Do 4fδ and 5gπ cross in LiHe⁴⁺?

An electron in ℝ³ has H = −½Δ − 3/r_A − 2/r_B in atomic units, with A and B fixed R apart. In ξ = (r_A+r_B)/R and η = (r_B−r_A)/R, the level 4fδ has axial angular momentum m = 2, no node in ξ and one node in η, and 5gπ has m = 1, no node in ξ and 3 nodes in η (the names are those of the united atom). Are their energies E(R) ever equal?

Bounds are rounded outwards (lower ones down, upper ones up). The column "apart by at least" and the percentage come from the printed bounds.

4fδ starts from charge 5's 4f as −25/32. 3dδ and 4fδ never cross, so at large R they end at −1/2 (n = 3 on A) and −9/32 (n = 4 on A), 4fδ with parabolic numbers n₁ = 0, n₂ = 1. There it is about −9/32 − 2/R − 4/R².
5gπ starts from charge 5's 5g as −1/2 − 0.002944R². 2pπ, 3dπ, 4fπ and 5gπ never cross, so at large R they end at −9/8 (n = 2 on A), −1/2 (n = 2 on B), −1/2 (n = 3 on A) and −9/32 (n = 4 on A), 5gπ with parabolic numbers n₁ = 0, n₂ = 2. There it is about −9/32 − 2/R − 8/R².
These series put 4fδ lower at small R and 5gπ lower at large R.

With E = −2p²/R², 2r_Ar_B(H−E) is the sum of X = −∂(ξ²−1)∂ + m²/(ξ²−1) + p²(ξ²−1) − 5Rξ on ξ > 1 and Y = −∂(1−η²)∂ + m²/(1−η²) + p²(1−η²) − Rη on |η| < 1. 4fδ pairs X's lowest eigenvalue α with Y's second β, and 5gπ the lowest with the fourth. As α + β grows with p and vanishes at the level, a level is above a trial energy exactly when its α + β > 0 there. On Laguerre and Legendre series, X and Y are diagonal plus a sum of squares. Dropping the squares beyond a cut gives exact floors under α and β, and zeroing the coefficients beyond it gives ceilings.
At R = 6 and p = 3.4, 4fδ has α ≤ −20.8 and β ≤ 20.1, so α + β ≤ −0.7; 5gπ has α ≥ −25 and β ≥ 26, so α + β ≥ 1. So 4fδ < −2(3.4/6)² < 5gπ.
At R = 10 and p = 5.3, 4fδ has α ≥ −30.3 and β ≥ 32.7, so α + β ≥ 2.4; 5gπ has α ≤ −37.3 and β ≤ 36.6, so α + β ≤ −0.7. So 5gπ < −2(5.3/10)² < 4fδ.
Hence they cross between 6 and 10. At 10, cuts at N Laguerre and L Legendre terms give:
N | L | 5gπ | 4fδ | apart by at least | time
2 | 5 | [−0.763, −0.542] | [−0.572, −0.529] | overlap | 6 ms
2 | 7 | [−0.604, −0.572] | [−0.536, −0.531] | 0.036 | 6 ms
2 | 9 | [−0.5796, −0.5742] | [−0.5342, −0.5315] | 0.04 | 6 ms
3 | 9 | [−0.5755, −0.5747] | [−0.5320, −0.5319] | 0.0427 | 6 ms

Bisecting [6, 10], with cuts that enclose each level to 1/30 of their difference before rounding:
R | 4fδ | 5gπ | lower | N, L (each the larger of the two levels')
8 | [−0.5925, −0.5923] | [−0.5997, −0.5994] | 5gπ | 3, 9
7 | [−0.628, −0.626] | [−0.602, −0.600] | 4fδ | 3, 8
7.5 | [−0.6093, −0.6091] | [−0.6014, −0.6012] | 4fδ | 3, 9
7.8 | [−0.5990, −0.5989] | [−0.6005, −0.6004] | 5gπ | 4, 10
7.6 | [−0.6059, −0.6057] | [−0.6012, −0.6010] | 4fδ | 3, 9
7.7 | [−0.6024, −0.6023] | [−0.6008, −0.6007] | 4fδ | 4, 10
7.75 | [−0.600664, −0.600662] | [−0.600622, −0.600621] | 4fδ | 4, 11
7.78 | [−0.59967, −0.59965] | [−0.60052, −0.60050] | 5gπ | 4, 10
7.76 | [−0.60034, −0.60032] | [−0.60059, −0.60058] | 5gπ | 4, 10
A crossing lies in [7.75, 7.76], a range of 0.13%. The product RE falls as R grows, by the virial theorem, so the energy there is between 7.76×(−0.60033)/7.75 ≥ −0.6012 and 7.75×(−0.60066)/7.76 ≤ −0.5998, using long cuts for 4fδ's floor at 7.76 and its ceiling at 7.75.

There, uncertified, 4fδ has kinetic energy 0.339, ⟨ξ⟩ = 1.47 and ⟨η⟩ = −0.18 in its eigenfunctions of X and Y, and 5gπ has 0.572, 1.35 and −0.08, so the slopes differ by 0.233/7.75 ≈ 0.030.

Since RE falls, on a stretch [x, y] the difference 4fδ − 5gπ is at least (y × 4fδ's floor at y − x × 5gπ's ceiling at x)/y:
on [18.8, 20], (18.8×0.419 − 20×0.391)/20 ≥ 0.00286;
on [17.3, 18.8], (17.3×0.438 − 18.8×0.398)/18.8 ≥ 0.00505;
on [15.3, 17.3], (15.3×0.47 − 17.3×0.41)/17.3 ≥ 0.00566;
on [12.9, 15.3], (12.9×0.516 − 15.3×0.43)/15.3 ≥ 0.00505;
on [10.9, 12.9], (10.9×0.557 − 12.9×0.466)/12.9 ≥ 0.00464;
on [10, 10.9], (10×0.574 − 10.9×0.509)/10.9 ≥ 0.0176.
That excludes a crossing from 10 to 20.